How much charge puts SH¹⁶⁺'s 2pπ level at −625/18?

An electron in ℝ³ has H = −½Δ − λ(16/r_A + 1/r_B) in atomic units, with A and B fixed 0.6 apart. 2pπ is the lowest level with axial angular momentum 1. We enclose the coupling λ at which its energy is −625/18.

Bounds are rounded outwards (lower ones down, upper ones up), and the denominator ⟨P·WP⟩ is rounded down. Gaps come from the printed bounds.

Put ξ = (r_A+r_B)/0.6, η = (r_B−r_A)/0.6 and ψ = (x+iy)e^(−2.5ξ)P(ξ,η), with AB along z. Times 2r_Ar_B, the equation becomes LP = λWP, with W = 10.2ξ + 9η ≥ 1.2 and
LP = −(ξ²−1)(P_ξξ − 5P_ξ) − 4ξ(P_ξ − 2.5P) − (1−η²)(P_ηη − 6.25P) + 4ηP_η.
L is symmetric for the weight [(ξ²−1)(1−η²)]e^(−5ξ), under which ξ and η are independent, with ⟨ξ⟩ = 43/30, ⟨ξ²⟩ = 161/75, ⟨η²⟩ = 1/5, ⟨η⁴⟩ = 3/35, ⟨η⁶⟩ = 1/21, ⟨η⁸⟩ = 1/33, ⟨η¹⁰⟩ = 3/143 and ⟨η¹²⟩ = 1/65.

λ is the lowest eigenvalue of this problem, and Temple's bound needs a floor ρ under the second. The values of 1/λ are the eigenvalues of the attraction relative to −½Δ + 625/18. For one charge Z they are (3/25)Z times 1/2 (once), 1/3, 1/4, …, from hydrogen's levels at m = 1. By Weyl's inequality, the sum's second is at most A's second plus B's first. So 1/λ₂ ≤ (48/25)(1/3) + (3/25)(1/2), and ρ = 10/7 will do. Adding the two top ones already gives λ ≥ 50/51.

L acts as
L(1) = 6.25 + 10ξ − 6.25η²,
L(η) = 10.25η + 10ξη − 6.25η³,
L(η²) = −2 + 16.25η² + 10ξη² − 6.25η⁴,
L(η³) = −6η + 24.25η³ + 10ξη³ − 6.25η⁵,
L(η⁴) = −12η² + 34.25η⁴ + 10ξη⁴ − 6.25η⁶,
so P = 3 + 7η + 9η² + 7η³ + 2η⁴ has LP = 0.75 + 30ξ + 29.75η + 70ξη + 103.5η² + 90ξη² + 126η³ + 70ξη³ + 12.25η⁴ + 20ξη⁴ − 43.75η⁵ − 12.5η⁶ and WP = 30.6ξ + 27η + 71.4ξη + 63η² + 91.8ξη² + 81η³ + 71.4ξη³ + 63η⁴ + 20.4ξη⁴ + 18η⁵.
Then ⟨P·LP⟩/⟨P·WP⟩ ≈ 1030.87/1011.88, the mean, is between 1.0187 and 1.0188, so λ ≤ 1.0188. The residual f = LP − 1.02WP is
0.75 − 1.212ξ + 2.21η − 2.828ξη + 39.24η² − 3.636ξη² + 43.38η³ − 2.828ξη³ − 52.01η⁴ − 0.808ξη⁴ − 62.11η⁵ − 12.5η⁶.
Averaged over η, f² is about 35.88 − 22.44ξ + 8.184ξ², and its exact coefficients give ⟨f²⟩ ≤ 21.3. The variance is at most ⟨f²/W⟩/⟨P·WP⟩, and W ≥ 1.2 puts that under 21.3/(1.2×1011.88) ≤ 0.0176. Temple's bound, mean − variance/(ρ − mean), is λ ≥ 1.0187 − 0.0176/(10/7 − 1.0188) ≥ 0.975, still short of 50/51.

Goerisch's device recovers what W ≥ 1.2 wastes: for any polynomial w, ⟨f²/W⟩ ≤ 2⟨fw⟩ − ⟨Ww²⟩ + ⟨(f−Ww)²⟩/1.2. From 17.8 at w = 0, the best w of degrees (0,1) in ξ and η gives 17.3 (λ ≥ 0.9769), (1,2) gives 13.7 (λ ≥ 0.9856), (1,4) gives 1.44 (λ ≥ 1.0152), (2,6) gives 1.15 (λ ≥ 1.0159) and (4,8) gives 1.14 (λ ≥ 1.0159).

At w = 0, dropping any term but the 3 from 3 + 7η + 9η² + 7η³ + 2η⁴ leaves only λ ≤ 1.14 without 7η, only λ ≤ 1.12 without 9η², only λ ≤ 1.05 without 7η³ and [0.87, 1.03] without 2η⁴.

Lehmann's method maximizes Temple's bound over all P of given degrees in ξ and η, still with ρ = 10/7. The small w has the same degrees as P, and the large w, which the gap refers to, one more in ξ and two more in η. Each row raises whichever degree turns out to help more.
degrees | λ ≥ (small w) | λ ≥ (large w) | λ ≤ | gap/λ | time
(0,0) | none | none | 1.323 | – | 2 ms
(0,1) | 0.230 | 0.943 | 1.097 | 15% | 3 ms
(0,2) | 0.922 | 1.003 | 1.033 | 2.9% | 4 ms
(0,3) | 0.9979 | 1.0137 | 1.0195 | 0.57% | 6 ms
(0,4) | 1.01304 | 1.01668 | 1.01766 | 0.096% | 9 ms
(0,5) | 1.01591 | 1.01731 | 1.01752 | 0.021% | 10 ms
(1,5) | 1.017218 | 1.017387 | 1.017462 | 0.0074% | 40 ms
(1,6) | 1.0173963 | 1.0174442 | 1.0174535 | 0.00091% | 50 ms
(2,6) | 1.0174376 | 1.0174484 | 1.0174526 | 0.00041% | 0.1 s

By scaling, charges 16 and 1 at the distance 0.6λ have the energy (−625/18)/λ². By the virial theorem, distance times energy falls as they part, so SH¹⁶⁺ at 0.6 has 2pπ above (−625/18)/1.017448 ≥ −34.13.